How much charge puts LiHe⁴⁺'s 2pπ level at −225/128?

An electron in ℝ³ has H = −½Δ − λ(3/r_A + 2/r_B) in atomic units, with A and B fixed 0.8 apart. 2pπ is the lowest level with axial angular momentum 1. We enclose the coupling λ at which its energy is −225/128.

Bounds are rounded outwards (lower ones down, upper ones up), and the denominator ⟨P·WP⟩ is rounded down. Gaps come from the printed bounds.

Put ξ = (r_A+r_B)/0.8, η = (r_B−r_A)/0.8 and ψ = (x+iy)e^(−0.75ξ)P(ξ,η), with AB along z. Times 2r_Ar_B, the equation becomes LP = λWP, with W = 4ξ + 0.8η ≥ 3.2 and
LP = −(ξ²−1)(P_ξξ − 1.5P_ξ) − 4ξ(P_ξ − 0.75P) − (1−η²)(P_ηη − 0.5625P) + 4ηP_η.
L is symmetric for the weight [(ξ²−1)(1−η²)]e^(−1.5ξ), under which ξ and η are independent, with ⟨ξ⟩ = 13/5, ⟨ξ²⟩ = 119/15, ⟨ξ³⟩ = 1277/45, ⟨ξ⁴⟩ = 5309/45, ⟨η²⟩ = 1/5, ⟨η⁴⟩ = 3/35, ⟨η⁶⟩ = 1/21 and ⟨η⁸⟩ = 1/33.

λ is the lowest eigenvalue of this problem, and Temple's bound needs a floor ρ under the second. The values of 1/λ are the eigenvalues of the attraction relative to −½Δ + 225/128. For one charge Z they are (8/15)Z times 1/2 (once), 1/3, 1/4, …, from hydrogen's levels at m = 1. By Weyl's inequality, the sum's second is at most A's second plus B's first. So 1/λ₂ ≤ (8/5)(1/3) + (16/15)(1/2), and ρ = 15/16 will do. Adding the two top ones already gives λ ≥ 3/4.

L acts as
L(1) = 0.5625 + 3ξ − 0.5625η²,
L(η) = 4.5625η + 3ξη − 0.5625η³,
L(ξ) = −1.5 − 3.4375ξ + 4.5ξ² − 0.5625ξη²,
L(η²) = −2 + 10.5625η² + 3ξη² − 0.5625η⁴,
so P = 37 + ξ + 6η + 3η² has LP = 13.3125 + 107.5625ξ + 27.375η + 4.5ξ² + 18ξη + 10.875η² + 8.4375ξη² − 3.375η³ − 1.6875η⁴ and WP = 148ξ + 29.6η + 4ξ² + 24.8ξη + 4.8η² + 12ξη² + 2.4η³.
Then ⟨P·LP⟩/⟨P·WP⟩ ≈ 13725.42/17360.62, the mean, is between 0.7906 and 0.79061, so λ ≤ 0.79061. The residual f = LP − 0.79WP is
13.3125 − 9.3575ξ + 3.991η + 1.34ξ² − 1.592ξη + 7.083η² − 1.0425ξη² − 5.271η³ − 1.6875η⁴.
Averaged over η, f² is about 215.239 − 280.701ξ + 131.151ξ² − 25.6369ξ³ + 1.79560ξ⁴, and its exact coefficients give ⟨f²⟩ ≤ 10.3. The variance is at most ⟨f²/W⟩/⟨P·WP⟩, and W ≥ 3.2 puts that under 10.3/(3.2×17360.62) ≤ 0.000186. Temple's bound, mean − variance/(ρ − mean), is λ ≥ 0.7906 − 0.000186/(15/16 − 0.79061) ≥ 0.7893.

Goerisch's device recovers what W ≥ 3.2 wastes: for any polynomial w, ⟨f²/W⟩ ≤ 2⟨fw⟩ − ⟨Ww²⟩ + ⟨(f−Ww)²⟩/3.2. From 3.22 at w = 0, the best w of degrees (0,1) in ξ and η gives 2.81 (λ ≥ 0.78949), (1,2) gives 2.46 (λ ≥ 0.78963), (1,4) gives 2.40 (λ ≥ 0.78965), (2,6) gives 1.44 (λ ≥ 0.79003) and (4,8) gives 1.11 (λ ≥ 0.79016).

At w = 0, dropping any term but the 37 from 37 + ξ + 6η + 3η² leaves [0.774, 0.793] without 6η, [0.7847, 0.7912] without ξ and [0.7857, 0.7908] without 3η².

Lehmann's method maximizes Temple's bound over all P of given degrees in ξ and η, still with ρ = 15/16. The small w has the same degrees as P, and the large w, which the gap refers to, one more in ξ and two more in η. Each row raises whichever degree turns out to help more.
degrees | λ ≥ (small w) | λ ≥ (large w) | λ ≤ | gap/λ | time
(0,0) | 0.768 | 0.782 | 0.794 | 1.5% | 1 ms
(0,1) | 0.7820 | 0.7871 | 0.7913 | 0.53% | 2 ms
(1,1) | 0.7862 | 0.7889 | 0.7908 | 0.24% | 4 ms
(1,2) | 0.78979 | 0.79015 | 0.79058 | 0.054% | 8 ms
(2,2) | 0.79034 | 0.79043 | 0.79054 | 0.014% | 20 ms
(3,2) | 0.790454 | 0.790495 | 0.790534 | 0.0049% | 30 ms
(4,2) | 0.790481 | 0.790511 | 0.790533 | 0.0028% | 40 ms
(4,3) | 0.7905187 | 0.7905239 | 0.7905315 | 0.00096% | 60 ms
(5,3) | 0.7905266 | 0.7905286 | 0.7905313 | 0.00034% | 0.1 s

By scaling, charges 3 and 2 at the distance 0.8λ have the energy (−225/128)/λ². By the virial theorem, distance times energy falls as they part, so LiHe⁴⁺ at 0.8 has 2pπ below (−225/128)/0.790532 ≤ −2.223.